Error bounds on the occupation of 1a₂ in cis-diazene

cis-Diazene, HNNH, is a chain H–N–N–H with dihedral angle τ (0° is cis), with its middle bond along z, lying in the yz plane when planar. It has N–H = 1.05 Å, N–N = 1.23 Å, ∠HNN = 113° and τ = 0°. Ĥ is the Coulomb Hamiltonian of 10 electrons (6 more are frozen) in 9 orbitals: 2b₂² 3a₁² 4a₁² 1b₁² 3b₂² of Hartree–Fock (RHF) in cc-pVDZ, and the 4 virtual combinations closest to the STO-3G space. Its rounded integrals define a finite-basis problem, not the continuum one. Energies are in mEh, with totals counted from E(RHF) = −109.997 Eh. The Fock levels are 2b₂ −916 (73% on N), 3a₁ −748 (70% on N), 4a₁ −570 (100% on N), 1b₁ −517 (100% on N), 3b₂ −399 (80% on N), 1a₂ 214 (100% on N), 5a₁ 457 (61% on H), 4b₂ 636 (52% on H) and 5b₂ 841 (99% on N). Percentages are uncertified weights of orbitals on sets of like atoms and, below, of vectors in excitations i → a of the RHF determinant (only the largest are listed).

ψ is the lowest of 1402 ¹A₁ states (in C₂v), and A is the occupation of 1a₂, the number of electrons in that orbital. Operators are projected on these states. Enclose ⟨A⟩ in ψ from the means E, a and standard deviations σ, Δ of Ĥ, A in trial states φ: the normalized Møller–Plesset wavefunctions through a given order. A sharp floor under the second level may be used. Bounds are rounded outwards. Widths are taken from the printed bounds; other table entries, intermediate steps and diagnostics use unrounded values.

As an exception, ratios quoted in the text come from the printed numbers. Bounds on sin θ are rounded up, and the worst-case cos θ down.

The one-electron matrix of A has the rounded eigenvalues 0 (×8), 1. Filling the unrounded ones from either end with 5 pairs gives A₋ = 0 ≤ A ≤ A₊ = 2. The determinant is an eigenstate of A, with Δ = 0, and its σ² = 437² is 16% 1b₁² → 1a₂², 12% 3a₁ 1b₁ → 1a₂ 5b₂ and 11% 4a₁ 1b₁ → 1a₂ 5b₂. The second ¹A₁ level (82% 3b₂² → 1a₂²), rounded down, is β = 306. A verified Cholesky factorization of Ĥ − β plus a rank-one term proves that only ψ lies below it (this step needs the whole matrix, and is not timed below).

Write ψ = φ cos θ + χ sin θ, with χ ⊥ φ. Any admixture of levels above β adds to the spread of φ's energy, so (Temple, Eckart) tan θ ≤ σ/(β − E), which for order 1 is 150.5/(306 + 100.9): at worst, sin θ = 0.3470 and cos θ = 0.9378. If B ⪰ 0 has mean b in φ, Cauchy–Schwarz gives ⟨B⟩ ≥ ⟨ψ|B|φ⟩²/b ≥ (b cos θ − Δ sin θ)²/b for a positive bracket (Weinhold). Here a = 0.044 and Δ = 0.2698. For B = A the bracket is 0.044×0.9378 − 0.2698×0.3470 = −0.052, which adds nothing to A₋. For B = 2 − A the bracket is 1.956×0.9378 − 0.2698×0.3470 = 1.741, so ⟨A⟩ ≤ 2 − 1.741²/1.956 ≈ 0.46.

The same steps for each trial state, with the milliseconds taken to find it, give:
φ | dimension | ms | E | σ | a | Δ | sin θ ≤ | lower | upper
RHF | 1 | <0.1 | 0.0 | 437 | 0.000 | 0 | 0.820 | A₋ | 1.35
order 1 | 72 | 2 | −100.9 | 151 | 0.044 | 0.270 | 0.347 | A₋ | 0.46
order 2 | 734 | 3 | −111.8 | 62.6 | 0.067 | 0.341 | 0.149 | A₋ | 0.21
order 3 | 1351 | 4 | −113.7 | 28.9 | 0.078 | 0.368 | 0.0688 | 0.03 | 0.14
order 4 | 1402 | 5 | −114.1 | 13.9 | 0.082 | 0.380 | 0.0332 | 0.059 | 0.110
order 6 | 1402 | 7 | −114.2 | 3.54 | 0.085 | 0.387 | 0.00842 | 0.078 | 0.092
order 8 | 1402 | 8 | −114.2 | 0.999 | 0.0859 | 0.388 | 0.00238 | 0.0840 | 0.0878

The width at order 8 is 4.4% of 0.0860, the distance from RHF's 0 to the uncertified true 0.0860.

Diagonalization (uncertified) gives E₀ = −114.23 and ⟨A⟩ = 0.08600, and locates the slack. For some of the trial states, the table compares the bound on sin θ that an exact E₀ would allow with the true value, and then shows what the error χ is made of and how much it changes ⟨A⟩:
φ | E − E₀ | Eckart's √((E − E₀)/(β − E₀)) | true sin θ | χ | cosine of χ and (A − a)φ | linear term, sin 2θ ⟨χ, Aφ⟩ | ⟨A⟩ − a
order 1 | 13 | 0.18 | 0.10 | 66% doubles | 0.54 | 0.031 | 0.042
order 2 | 2.4 | 0.076 | 0.046 | 61% doubles | 0.52 | 0.016 | 0.019
order 3 | 0.51 | 0.035 | 0.022 | 56% doubles | 0.47 | 0.0076 | 0.0081
order 4 | 0.12 | 0.017 | 0.011 | 57% doubles | 0.43 | 0.0035 | 0.0036
order 6 | 0.0075 | 0.0043 | 0.0029 | 64% doubles | 0.31 | 0.00069 | 0.00071

At order 2, the bound on sin θ is 3.2 times the truth: it allows for an error only 420 above E₀, while the root-mean-square excitation is 1360.

With order 8's sin θ ≤ 0.00238, other observables are bounded too:
observable | range | RHF | a | Δ | lower | upper
electron repulsion, Σ1/r_ij over pairs of the 10 active electrons (in Eh) | [17.08, 25.78] | 19.917 | 19.717 | 1.24 | 19.711 | 19.724
quadrupole moment Θ_xx, ½Σq(3x² − r²) over all charges q, about the centre of nuclear charge (in ea₀²) | [−9, 11.7] | −0.102 | 0.001 | 2.41 | −0.011 | 0.013

Varying N–N, with new orbitals, order 8 gives:
N–N | β − E | σ | sin θ ≤ | range | a | Δ | lower | upper
1.10 Å | 479 | 0.722 | 0.00151 | [0, 2] | 0.0610 | 0.328 | 0.0599 | 0.0620
1.23 Å | 420 | 0.999 | 0.00238 | [0, 2] | 0.0859 | 0.388 | 0.0840 | 0.0878
1.40 Å | 369 | 2.02 | 0.00548 | [0, 2] | 0.129 | 0.470 | 0.123 | 0.135
1.50 Å | 348 | 3.12 | 0.00897 | [0, 2] | 0.160 | 0.520 | 0.151 | 0.170

So ⟨A⟩ rises at each step from 1.10 Å to 1.50 Å.